The one-dimensional soft-Coulomb model of [H–He–H]²⁺

Two electrons on a continuous line repel by w(r) = 1/√(r² + 1), in atomic units. Fixed nuclei of charges 1, 2 and 1 at x = −2.75, 1.25 and 2.75 attract each with v(x) = −1/√((x + 2.75)² + 1) − 2/√((x − 1.25)² + 1) − 1/√((x − 2.75)² + 1). E is the lowest singlet, and E′ the second singlet. Nuclear repulsion is not included.

Bounds, including those on v, orbital energies and Onsager's cost, are rounded outwards (lower ones down, upper ones up). Gaps and the percentage recovered come from the printed numbers.

Cutting the line at ±10 with Neumann conditions can only lower E, and v ≥ −0.442 outside. With one or two electrons out there, their repulsion dropped and the rest bounded as below, the energy is at least −2.349 − 0.442 = −2.791 or −2 × 0.442 = −0.884. So a lower bound for |x| < 10 holds on the whole line, up to −2.791.

At the nuclei, v(−2.75) = −1 − 2/√17 − 1/√31.25 = −1.664, v(1.25) = −1/√17 − 2 − 1/√3.25 = −2.797 and v(2.75) = −1/√31.25 − 2/√3.25 − 1 = −2.288. Inside the cuts, orbitals 1 to 6 have energies of at least −2.349, −1.655, −1.372, −1.057, −0.778, −0.598. Dropping w gives E ≥ −2 × 2.349 = −4.698.

Onsager: w is positive definite, so the two electrons with countercharges 0.2, 1.1 and 0.5 at −2.75, 1.25 and 2.75 have energy ≥ 0, self-terms included. In place of their repulsion, v becomes −0.8/√((x + 2.75)² + 1) − 0.9/√((x − 1.25)² + 1) − 0.5/√((x − 2.75)² + 1), at a cost of ½(2 + 0.2² + 1.1² + 0.5²)w(0) + 0.55w(1.5) + 0.22w(4) + 0.1w(5.5) ≤ 2.127. The new levels inside the cuts give E ≥ −2 × 1.104 − 2.127 = −4.335, recovering 50% of w's effect (about 0.723).

A preliminary trial state gives E ≤ −3.97. Bazley's inequality w ≥ P[P(w + c)⁻¹P]⁻¹P − c holds for any projection P and shift c > 0. If P keeps the orbital products with energy under the cutoff −3.97 + c, all others stay at or above −3.97, and a finite matrix gives the bound. For the orbitals (1,1) alone, ⟨w⟩ ≈ 0.753 would become 1/1.106 − 0.2 ≈ 0.704 at c = 0.2. The cutoff −3.77 keeps (1,1) and (1,2), where 1/(w + 0.2) ≈ [[1.106, −0.012], [−0.012, 1.260]]. From unrounded entries and orbital energies, H becomes [[−3.9937, 0.0087], [0.0087, −3.4095]], which gives −3.994. The best trial state's main configurations in the first eight orbitals have these uncertified weights.
orbitals | energy | in that matrix's lowest state | in the best trial state
(1,1) | −2 × 2.349 = −4.698 | 0.9998 | 0.9703
(1,3) | −2.349 − 1.372 = −3.721 | left out | 0.0122
(2,2) | −2 × 1.655 = −3.310 | left out | 0.0082
(1,4) | −2.349 − 1.057 = −3.406 | left out | 0.0065
(2,3) | −1.655 − 1.372 = −3.027 | left out | 0.0007
(1,6) | −2.349 − 0.598 = −2.947 | left out | 0.0005
(1,2) | −2.349 − 1.655 = −4.004 | 0.0002 | 0.0004
all others | – | under 0.0005 | 0.0012

Rayleigh–Ritz with walls at ±10 gives upper bounds, and gaps are relative to w's effect, 0.723.
c | cutoff | Neumann states | lower | upper | gap | time
0.2 | −3.77 | 2 | −3.994 | −3.944 | 6.9% | 50 ms
0.7 | −3.27 | 5 | −3.9785 | −3.9703 | 1.1% | 50 ms
1.5 | −2.47 | 13 | −3.9758 | −3.9726 | 0.44% | 50 ms
3 | −0.97 | 52 | −3.97501 | −3.97450 | 0.071% | 60 ms
10 | 6.03 | 288 | −3.9748588 | −3.9748502 | 0.0012% | 0.18 s
At the fixed cutoff −0.97, c = 0.15 gives −3.97720, c = 1.5 gives −3.97538, c = 3 gives −3.97501 and c = 3.3 gives only the omitted states' −0.97 − 3.3 = −4.27. Altogether −3.9748588 ≤ E ≤ −3.9748502.

The same method encloses the other state.
state | bound without w (inside the cuts) | main orbitals and weight | lower | upper | minus E
second singlet | −4.004 | (1,3), 48% | −3.4963537 | −3.4963516 | [0.4784965, 0.4785072]

Moving the three nuclei gives:
spacings | nuclear repulsion | that plus E | E′ − E
3, 0.5 | 2w(0.5) + 2w(3) + w(3.5) = 2.6960 | [−1.80164, −1.80163] | [0.60420, 0.60422]
3.5, 1 | 2w(1) + 2w(3.5) + w(4.5) = 2.1806 | [−2.05943, −2.05942] | [0.53765, 0.53767]
4, 1.5 | 2w(1.5) + 2w(4) + w(5.5) = 1.77335708 | [−2.2015018, −2.2014931] | [0.4784965, 0.4785072]
4.5, 2 | 2w(2) + 2w(4.5) + w(6.5) = 1.4803 | [−2.24836, −2.24835] | [0.42613, 0.42615]
5.5, 3 | 2w(3) + 2w(5.5) + w(8.5) = 1.1071 | [−2.23432, −2.23431] | [0.33159, 0.33162]
So along this path the total has a local minimum between (4, 1.5) and (5.5, 3).